Proving the ground-state spin of a dimer of edge-sharing t₂g ions with eight electrons as the hopping varies

The cluster has six orbitals and eight electrons, with model parameters in eV:
- ion A: orbitals xz, yz and xy at ε = 0, with xz and yz raised by 0.5; U = 3, J = 0.7
- ion B: orbitals xz, yz and xy at ε = −0.5, with xz and yz raised by 0.5; U = 3, J = 0.7
Each atom has Σ εᵢnᵢ + U Σ nᵢ↑nᵢ↓, plus Kanamori's (U − 5J/2)nᵢnⱼ − 2J Sᵢ·Sⱼ + J(c†ᵢ↑c†ᵢ↓cⱼ↓cⱼ↑ + h.c.) for each pair of its orbitals. The hopping −t Σσ (c†ᵢσ cⱼσ + h.c.) has t = 1.4 for A(xy)–B(xy); t = −0.2 for A(xz)–B(yz) and A(yz)–B(xz).

Let H(λ) be this Hamiltonian with every hopping multiplied by λ. E(S) is the finite model's lowest energy with eight electrons and total spin S. Which spin is lowest at each point of 1 ≤ λ ≤ 2?

Lower bounds are rounded down, intervals where the spin is proved are rounded inwards, and those that contain a crossing outwards. Percentages come from the printed intervals.

Values on a grid prove nothing in between, but each E is a minimum of functions linear in λ, and so is concave. It therefore lies above the chord through any two lower bounds, between their points, and below the straight line ⟨H(λ)⟩ of any one trial state, whose slope is that state's hopping energy per unit λ. The lower bounds below come from verified Cholesky factorizations (the numbers of multiplets are 105 for S = 1 and 15 for S = 2; 0.1 s in all), and the lines from the lowest state at each point, rounded upwards.

λ | E(1) ≥ | line above E(1) | E(2) ≥ | line above E(2) | other spins ≥
1 | 17.2387 | 18.6957 − 1.4569λ | 17.0006 | 18.5171 − 1.5164λ | 17.3986
1.29 | 16.5588 | 20.147 − 2.7814λ | 16.5576 | 18.5407 − 1.5372λ | 16.6861
1.3 | 16.5310 | 20.1537 − 2.7865λ | 16.5422 | 18.5415 − 1.5378λ | 16.6604
2 | 14.4945 | 20.4831 − 2.9942λ | 15.4551 | 18.5844 − 1.5646λ | 14.7462

The lines above E(1) from λ = 1.3 and 2 meet at λ ≈ 1.58594, at a height of 15.7345. The nearest rival chord, under the other spins, is at 15.8785 there and clears both ends too, so S = 1 on that whole interval. Between λ = 1 and 1.29, the chord under E(1) minus the line 18.5171 − 1.5164λ above E(2) goes from 0.2380 to −0.002144, which gives S = 2 from 1 up to 1.287. Between λ = 2 and 1.3, the chord under E(2) minus the line 20.4831 − 2.9942λ above E(1) goes from 0.9604 to −0.04844, which gives S = 1 from 2 down to 1.334. The points were chosen one at a time, each near the middle of a long stretch that was still open. Using every interval's chords and the lines from its two ends, they decide this much:

point added | proved | share of the range left open
1 and 2 | S = 2 on (1, 1.19); S = 1 on (1.34, 2) | 15%
1.3 | S = 2 on (1, 1.286); S = 1 on (1.292, 2) | 0.60%
1.29 | S = 2 on (1, 1.29087); S = 1 on (1.29113, 2) | 0.026%

The quintet and the triplet cross somewhere in 1.29087 ≤ λ ≤ 1.29113. At λ = 1.29 their lines' slopes are −1.5372 and −2.7814, so raising λ favours the triplet.